Quantum Max Cut on a sawtooth chain of 4 triangles

On 9 qubits, hᵢⱼ = (1 − SWAPᵢⱼ)/2 projects on a singlet. Bound the top eigenvalue λ of Σ hᵢⱼ over the 12 edges 1–2, 1–3, 2–3, 3–4, 3–5, 4–5, 5–6, 5–7, 6–7, 7–8, 7–9, 8–9.

Bounds are rounded outwards (lower ones down, upper ones up). Percentages come from the printed bounds.

Any state's score bounds λ from below. A maximum cut, {1,2,4,5,6,8,9} | {3,7}, misses 1–2, 4–5, 5–6, 8–9, and scores 8/2 as a product state. Singlets on the matching 1–3, 4–5, 6–7, 8–9 leave 1/4 on the other edges, and score 4 + 8/4 = 6.

From above, a star of d edges has Σh ≤ (d+1)/2, so the positive parts of 2⟨h⟩ − 1 form a fractional matching. Its dual, yᵢ + yⱼ ≥ 1 with y = 1/2 on every vertex, gives λ ≤ (12 + 4.5)/2 = 8.25.

Squares of Hermitian operators are nonnegative, and expand by h² = h and {hᵢⱼ, hᵢₖ} = (hᵢⱼ + hᵢₖ − hⱼₖ)/2. Images are under the 8 symmetries generated by (8 9), (1 2) and (1 8)(2 9)(3 7)(4 6).
  (3 − 2(h₁₂ + h₁₃ + h₂₃))² = 9 − 6(h₁₂ + h₁₃ + h₂₃), weight 1, 2 images
  (3 − 2(h₃₄ + h₃₅ + h₄₅))² = 9 − 6(h₃₄ + h₃₅ + h₄₅), weight 1, 2 images
The weighted sum is ≥ 0, with constant 2×9 + 2×9 = 36. Each coefficient of −h should reach 6:
  1–2, 8–9: 6
  1–3, 2–3, 7–8, 7–9: 6
  3–4, 6–7: 6
  3–5, 5–7: 6
  4–5, 5–6: 6
So λ ≤ 36/6 = 6.

The matching state attains this, so λ = 6 exactly, and the stars are 38% off. At level k of a hierarchy, a semidefinite program finds the best sum of squares of degree-k polynomials in Paulis or swaps:
  Pauli level 1 (13 moments): λ ≤ 7.5001, 25% off
  swap level 1 (102 moments): λ ≤ 6.00001, <0.001% off

Total spin 9/2 scores 0. For each lower total spin S, the top eigenvalue, and its bound from swap level 1 with ⟨hS²⟩ = S(S+1)⟨h⟩ imposed:
  S = 7/2, irrep [8,1], dimension 9 − 1 = 8: x/2 ≈ 2.828, where x³ − 11x² + 35x − 27 = 0; bound 2.828
  S = 5/2, irrep [7,2], dimension 36 − 9 = 27: 5.015; bound 5.067
  S = 3/2, irrep [6,3], dimension 84 − 36 = 48: 5.691; bound 5.957
  S = 1/2, irrep [5,4], dimension 126 − 84 = 42: 6; bound 6.001
Only S = 1/2 has a bound reaching λ.